How strongly is ⁶⁹Ga⁺–⁸⁴Kr bound?

Let ρ = r/(3.1 Å) > 0 be the scaled separation in ⁶⁹Ga⁺–⁸⁴Kr, and u = 1/ρ. At rotational quantum number J, in cm⁻¹,

H = −B d²/dρ² + BJ(J + 1)u² + V, B = 0.04636, V = −1910u⁴ + 4030u⁶ − 22920u⁸ + 35560u¹⁰ − 20570u¹² + 4230u¹⁴.

B belongs to the reduced mass 37.84 daltons. V was fitted to counterpoise-corrected CCSD(T) energies in a diffuse triple-zeta basis from 2.5 to 7.3 Å (rms error 0.3% of the depth), so its coefficients are not the true long-range constants. The rounded numbers define H, whose continuum starts at 0.

Bound the lowest energy E at J = 0, and find the highest J at which H has a negative eigenvalue. All claims are about this model, not about experiment.

Bounds, including the tabulated min U and any figure marked "at least" or "at most", are rounded outwards (lower ones down, upper ones up). The percentages below come from the printed numbers.

V is lowest at u = 0.9823 (r = 3.156 Å), so E ≥ −1590.05. The harmonic quantum there is 73.09. For any W(u), H = B(−d/dρ + W)(d/dρ + W) + U at J = 0, with U = V − 0.04636(W² + u² dW/du), so E ≥ min U. The wall 4230u¹⁴ keeps U bounded below only if W has degree at most 7, with a top coefficient of at most 303 in size. With a constant and one power, the bounds and their slack (the distance to the best upper bound below, −1553.7464) are:

W | min U | slack/zero-point energy (36.3)
184 − 190u | −1582 | 78%
184 − 190u² | −1574 | 56%
183 − 195u³ | −1565 | 31%
173.6 − 188u⁴ | −1558.4 | 13%
119 − 131u⁵ | −1563.1 | 26%
83 − 92.8u⁶ | −1568 | 39%
58 − 65u⁷ | −1573 | 53%

The best of these has U ≈ −1397.149 + 1116.084u⁴ + 34.863u⁵ + 4030.000u⁶ − 24558.548u⁸ + 35560.000u¹⁰ − 20570.000u¹² + 4230.000u¹⁴, with minima −1397.15 at u = 0, −1558.39 at u = 0.98 and −1553.56 at u = 1.26. Each row below adds the power for which the search found the highest bound (the time is for its last solution alone):

added | W | min U | slack | time
u⁷ | 183.282 − 205.2u⁴ + 6.8u⁷ | −1557.4 | 10% | 200 ms
u | 55.85067 + 257.35617u − 401.2884u⁴ + 71.2701u⁷ | −1553.7484 | 0.0055% | 700 ms

From above, ρ^813 exp(−796ρ) has ⟨uⁿ⟩ = 1592ⁿ(1626 − n)!/1626!. Its kinetic energy is 18.0766 and ⟨V⟩ = −1761.6806 + 3583.0355 − 19691.7785 + 29595.7718 − 16625.4900 + 3328.3482, so E ≤ −1553.716. With the same exponential, Ritz's method gives −1553.7463 with ρ^812 to ρ^815 and −1553.7464 with ρ^810 to ρ^819. The dissociation energy of ⁶⁹Ga⁺–⁸⁴Kr thus lies in [1553.7464, 1553.7484] cm⁻¹, at least 97.7% of the well's depth. The harmonic level, min V plus half the quantum or −1553.505, is too high by at least 0.24.

Rotation unbinds the pair once 0.04636J(J + 1) + U/u² ≥ 0 everywhere. With W = 0, V/u² ≥ −1758.060, which rules out J ≥ 195. With W = 165u − 217u⁴,

U/u² ≈ −1269.8004 − 1910.0000u² + 3360.0801u³ + 4030.0000u⁴ − 25103.0460u⁶ + 35560.0000u⁸ − 20570.0000u¹⁰ + 4230.0000u¹² ≥ −1735.1280,

and 0.04636·193·194 = 1735.81112 rules out J ≥ 193. At J = 192, 60 powers of ρ give an energy of at most −9.41. So the last bound rotational level of ⁶⁹Ga⁺–⁸⁴Kr has J = 192.

Gaps and ratios use the printed bounds unless stated. Intermediate decimals and uncertified values are each rounded from full precision, but the harmonic level uses the printed min V and quantum. The final lower bound is that of the W with 4 adjustable terms.